Weighted cluster bounds for the t–J model on the decorated triangular lattice at n = 1/2

Spin-½ electrons move on an infinite two-dimensional lattice with sites A, B, C and D in each cell, and the operators c are projected so that no site is doubly occupied. Each cell's bonds, with the far end's cell offset in brackets, are A–B, A–C, A–D, B–A(1,0), C–A(0,1), D–A(1,1). Coordination numbers are 6 for A, and 2 for B, C and D.

  H = Σ_bonds [−t T_ij + J(S_i·S_j − (1/4) n_i n_j)],

with T_ij = Σ_σ (c†_iσ c_jσ + h.c.), n_i = n_i↑ + n_i↓ and S_i the spin at i. Here t = 1 and J = 0.5. There are n = 1/2 electrons per site, or 2 per cell, and e is the ground-state energy per site. How well do clusters of 2 to 10 sites bound e from below?

Bounds are rounded outwards (lower ones down, upper ones up). Unless stated otherwise, gaps and percentages come from the printed numbers.

Single bonds. First write H as a sum of two-site operators h.
  6 per cell (1 = A, 2 = B): h = −T_12 + 0.5 S_1·S_2 − 0.125 n_1 n_2. With N = 0 to 2 electrons the lowest levels are 0, −1 and −0.5.
The minima add, so e ≥ 6 × (−1)/4 = −1.5000.

Upper bounds come from trial states. Uncorrelated sites, filled at random, have energy −3/64. A Fermi sea with one fixed spin direction on each site (a net spin of 0.25 per site) gives e ≤ −0.6004. Separate strips holding 8/9 of the bonds, in matrix-product states of bond dimension 120, give e ≤ −0.7339. A gap is the distance from a lower bound to −0.7339, relative to the energy −3/64 + 0.7339 ≈ 0.6870 gained over the uncorrelated sites.

Anderson's clusters. Averaging a ground state over the lattice's symmetries keeps its energy and gives equivalent terms equal means. The equivalent sites are B ~ C ~ D. So if a cluster operator h has the same total coefficient, for each type of term, as one cell of H − μ Σ n_i, then 4e − 2μ = ⟨h⟩, which is at least the lowest level λ of h over all sectors of particle number and Sᶻ. Each bound has its own best μ, and a cluster's means refer to a mixture of the lowest states of h with the right density. The table gives the lower bound on e when each total is shared equally, and when the shares are optimized. Sites are named by position, so B10 is site B of cell (1,0).
row | sites | shape | bonds | largest sector | equal weights | optimized | gap | seconds
(a) | A00 B00 D00 | path | 2 | 6 | −1.1663 | −1.1663 | 63% | <0.1
(b) | A00 B00 A10 | path | 2 | 6 | −1.1903 | −1.1903 | 66% | <0.1
(c) | A00 B00 C00 D00 | star | 3 | 12 | −1.1328 | −1.1328 | 58% | <0.1
(d) | A00 B00 D00 A10 | path | 3 | 12 | −1.2029 | −1.1586 | 62% | <0.1
(e) | A00 B00 D00 A10 C10 | path | 4 | 30 | −1.1148 | −1.0955 | 53% | 0.1
(f) | A00 B00 D00 A10 A11 | path | 4 | 30 | −1.1251 | −1.0975 | 53% | 0.1
(g) | A00 B00 D00 A10 C10 A11 | 6-ring | 6 | 90 | −1.0002 | −1.0002 | 39% | <0.1
(h) | A00 B00 C00 D00 A01 B01 A11 | 6-ring, one dangling site | 7 | 210 | −0.9947 | −0.9744 | 35% | 0.4
(i) | D00 B01 C10 A11 B11 C11 D11 | star | 6 | 210 | −0.8207 | −0.8207 | 13% | 0.2
(j) | A00 B00 C00 D00 A01 B01 C10 A11 | 6-ring, two dangling sites | 8 | 560 | −0.9920 | −0.9657 | 34% | 0.8
(k) | A00 D00 B01 C10 A11 B11 C11 D11 | tree | 7 | 560 | −0.8947 | −0.8197 | 12% | 1
(l) | A00 B00 C00 D00 A01 B01 A10 C10 A11 | two 6-rings | 10 | 1680 | −0.9553 | −0.9425 | 30% | 1
(m) | A00 B00 C00 D00 A01 B01 A10 C10 A11 B11 | two 6-rings, one dangling site | 11 | 4200 | −0.9486 | −0.9185 | 27% | 9
(n) | A00 B00 D00 B01 A10 C10 A11 B11 C11 D11 | 6-ring, four dangling sites | 10 | 4200 | −0.9304 | −0.8190 | 12% | 7
With equal weights (d), (j), (k), (l), (m) and (n) each lose to some smaller cluster. Optimized, (k) with 8 sites beats every equal-weight row. At equal size, optimized (i) beats (h), (k) beats (j) and (n) beats (m) despite having fewer bonds.

Number the sites as listed, from 1. Row (d) has bonds 12 13 24. Its optimized weights, at μ = 0, round to
  h = −2.63 T_12 − 1.69 T_13 − 1.68 T_24 + 0.79 S_1·S_2 + 1.11 S_1·S_3 + 1.1 S_2·S_4 + 0.05 n_1 n_2 − 0.39 n_1 n_3 − 0.41 n_2 n_4 + 0.14 n_1 − 0.14 n_4 + 0.14 n_2 − 0.14 n_3.
With 0, 1, 2, … electrons the lowest levels are about 0.00, −3.37, −4.634, −4.592, −2.47. The proved minimum gives e ≥ −4.6342/4 ≥ −1.1586.

Row (e) has bonds 12 13 24 45. Its optimized weights, at μ = −0.38, round to
  h = −3.88(T_12 + T_24)/2 − 2.12(T_13 + T_45)/2 + 1.64(S_1·S_2 + S_2·S_4)/2 + 1.36(S_1·S_3 + S_4·S_5)/2 − 0.55(n_1 n_2 + n_2 n_4)/2 − 0.2(n_1 n_3 + n_4 n_5)/2 + 0.38(n_1 + n_4)/2 + 0.75 n_2 + 0.39(n_3 + n_5)/2.
The levels are about 0.00, −2.52, −3.621, −3.622, −3.02, −0.65. The proved minimum gives e ≥ [−3.6220 − 0.38 × 2]/4 = −1.0955.

Row (k) has bonds 12 25 35 45 56 57 58. In its certificate, at μ = 0.19, h is the sum over rows of the coefficient times the average of the operators.
operators | equal share | mean at equal shares (uncertified) | optimized coefficient, rounded
T_ij, total −6:
  T_12 | 1/7 | 0.93 | −0.05
  T_25 | 1/7 | 0.31 | −1.03
  T_35, T_45, T_56, T_57, T_58 | 5/7 | 0.51 | −4.92
S_i·S_j, total 3:
  S_1·S_2 | 1/7 | −0.01 | 0.02
  S_2·S_5 | 1/7 | −0.03 | 0.52
  S_3·S_5, S_4·S_5, S_5·S_6, S_5·S_7, S_5·S_8 | 5/7 | −0.08 | 2.46
n_i n_j, total −0.75:
  n_1 n_2 | 1/7 | 0.05 | −0.1
  n_2 n_5 | 1/7 | 0.27 | −0.17
  n_3 n_5, n_4 n_5, n_5 n_6, n_5 n_7, n_5 n_8 | 5/7 | 0.23 | −0.48
n_i on A, total −0.19:
  n_1 | 1/2 | 0.52 | 0.05
  n_5 | 1/2 | 0.56 | −0.24
n_i on B, C and D, total −0.57:
  n_2 | 1/6 | 0.52 | −0.01
  n_3, n_4, n_6, n_7, n_8 | 5/6 | 0.48 | −0.56
The levels are about 0.00, −2.60, −3.655, −3.658, −3.659, −3.659, −3.641, −3.627, −2.51. The proved minimum gives e ≥ [−3.6595 + 0.19 × 2]/4 ≥ −0.8199. A separate certificate, not shown, has less rounded coefficients, and its own minimum over all particle numbers gives −0.8197. Equal weights let ⟨T_12⟩ exceed ⟨T_25⟩ by 0.62, and the optimum brings both to about 0.48.

Reweighting (k) gains 0.0750, or 47% of its gap at equal weights. By the unrounded bounds of separate runs, reweighting only T_ij gives 64% of that gain, only n_i n_j gives 29%, only S_i·S_j gives 13% and only n_i gives 1%. Reweighting all but T_ij gives 83%, all but n_i n_j gives over 99%, all but S_i·S_j gives 96% and all but n_i gives 97%.

The gap 0.0858 of (k) splits among the terms of H by the difference of their uncertified means:
term | coefficient per site | mean in the bound | in the best trial state | part of the gap
T_ij | −1.5 | 0.482 | 0.422 | 0.090
S_i·S_j | 0.75 | −0.070 | −0.073 | −0.002
n_i n_j | −0.1875 | 0.231 | 0.244 | −0.002

Result: −0.8190 ≤ e ≤ −0.7339, a gap of 12%. The lower bound comes from row (n), by a separate certificate that is not shown. The best mean-field energy found, −0.6004, is too high by 0.1335 to 0.2186.